A particle in a polyomino of 13 squares with one partition

A B C D E F ·
G H I J K L M

A to M are unit squares. A wall of zero thickness stands between I and J. Bound the lowest eigenvalue λ of the continuum −∇² in the lettered region, with ψ = 0 on its walls. Then bound the probabilities of some well-occupied squares.

Bounds, including those on probabilities, are rounded outwards (lower ones down, upper ones up). Gaps and the probabilities' ranges come from the printed bounds.

Enlarging the region lowers λ, so the enclosing 7×2 box gives λ ≥ π²(1/49 + 1/4) ≥ 2.668. Rounding it into a disc of the same area 13 also lowers it (Faber–Krahn), so λ ≥ 2.4048²π/13 ≥ 1.397. Along a wall-to-wall chord of length ℓ, the kinetic energy is at least π²/ℓ² per unit probability. Summed over the axis-parallel chords through a point, 1/ℓ² is 1/36 + 1/4 = 5/18 in A, B, C, D, E and F; 1/16 + 1/4 = 5/16 in J, K and L; 1/9 + 1/4 = 13/36 in G, H and I; 1/16 + 1 = 17/16 in M. So λ ≥ 5π²/18 ≥ 2.741.

The inscribed 3×2 rectangle ABCGHI gives λ ≤ 13π²/36 ≤ 3.565. A better trial state mixes the normalized ground states of three rectangles, each extended by zero: u₁ on ABCGHI (3×2, level 3.565), u₂ on DEFJKL (3×2, level 3.565) and u₃ on ABCDEF (6×1, level 10.15). Where they overlap, (∫uᵢuⱼ, ∫∇uᵢ·∇uⱼ) is (0.360, 0.988) for u₁u₃ and u₂u₃. These are rounded to the safe side, and ψ = 7u₁ + 10u₂ + u₃ has ∫ψ² ≥ 162.24 and ∫|∇ψ|² ≤ 574.927, so λ ≤ 3.544.

Hersch's method gives each shared edge its own number p, and adds p∫ψ² over that edge to the energy on one side and −p∫ψ² on the other, which changes nothing in total. Each square then separates into intervals with these Robin coefficients at their ends (∞ at walls), and λ is at least the lowest square's level. The table gives each interval's two coefficients and its ground state, with rounded constants and coordinates measured within the square, and adds up the exact levels, each rounded down.

square | x ends: ground state | y ends: ground state | level ≥
A | (∞, −0.74): sin(0.861x) | (0.01, ∞): sin(1.58(1−y)) | 0.74 + 2.48 = 3.22
B | (0.74, 0.22): cos(0.916x − 0.68) | (−0.04, ∞): sin(1.54(1−y)) | 0.83 + 2.38 = 3.21
C | (−0.22, −0.17): cosh(0.635(1−x) − 0.27) | (0.66, ∞): sin(1.90(1−y)) | −0.41 + 3.62 = 3.21
D | (0.17, −0.32): cosh(0.464x + 0.38) | (0.54, ∞): sin(1.85(1−y)) | −0.22 + 3.43 = 3.21
E | (0.32, 0.55): cos(0.895x − 0.34) | (−0.02, ∞): sin(1.56(1−y)) | 0.80 + 2.42 = 3.22
F | (−0.55, ∞): sin(1.11(1−x)) | (−0.22, ∞): sin(1.42(1−y)) | 1.23 + 2.00 = 3.23
G | (∞, −0.72): sin(0.891x) | (∞, −0.01): sin(1.56y) | 0.79 + 2.44 = 3.23
H | (0.72, 0.09): cos(0.826x − 0.72) | (∞, 0.04): sin(1.60y) | 0.68 + 2.54 = 3.22
I | (−0.09, ∞): sin(1.51(1−x)) | (∞, −0.66): sin(0.976y) | 2.28 + 0.95 = 3.23
J | (∞, −0.23): sin(1.41x) | (∞, −0.54): sin(1.12y) | 1.98 + 1.25 = 3.23
K | (0.23, 0.56): cos(0.848x − 0.26) | (∞, 0.02): sin(1.58y) | 0.71 + 2.50 = 3.21
L | (−0.56, 2.6): sin(0.587(1−x) + 0.22) | (∞, 0.22): sin(1.70y) | 0.34 + 2.88 = 3.22
M | (−2.6, ∞): sinh(2.57(1−x)) | (∞, ∞): sin(πy) | −6.61 + 9.86 = 3.25

Hence λ ≥ 3.21, set by B, C, D and K. Subdividing tightens this. Each row below uses the optimal p on its grid for the lower bound, and Rayleigh–Ritz with piecewise biquadratic functions for the upper one. Graded parts grow as 1:3:5:… from both ends.

parts per side | numbers p | functions | lower | upper | gap/upper | time
1 | 16 | 33 | 3.22 | 3.44 | 6.4% | 7 ms
2 equal | 84 | 169 | 3.29 | 3.40 | 3.2% | 20 ms
4 equal | 376 | 753 | 3.332 | 3.385 | 1.6% | 40 ms
8 equal | 1584 | 3169 | 3.354 | 3.380 | 0.77% | 0.1 s
8 graded | 1584 | 3169 | 3.365 | 3.377 | 0.36% | 0.1 s
16 graded | 6496 | 12993 | 3.3720 | 3.3755 | 0.10% | 0.6 s

The certificate's 3.21 closes 74% of the gap between the chords' 2.741 and the upper bound 3.3755.

Add a potential ±v where the ground state has probability P. As a trial state it gives λ(±v) ≤ λ ± vP, so with λ ≤ 3.3755, Hersch's lower bounds on λ(+v) and λ(−v) confine P.

place | v | λ(+v) ≥ | λ(−v) ≥ | proved range of P | best trial state
E | 0.2 | 3.4026 | 3.3278 | 13.5% to 23.9% | 19.0%
K | 0.2 | 3.4022 | 3.3282 | 13.3% to 23.7% | 18.8%
D | 0.5 | 3.4116 | 3.3155 | 7.2% to 12.0% | 9.6%
B | 0.2 | 3.3841 | 3.3466 | 4.3% to 14.5% | 9.0%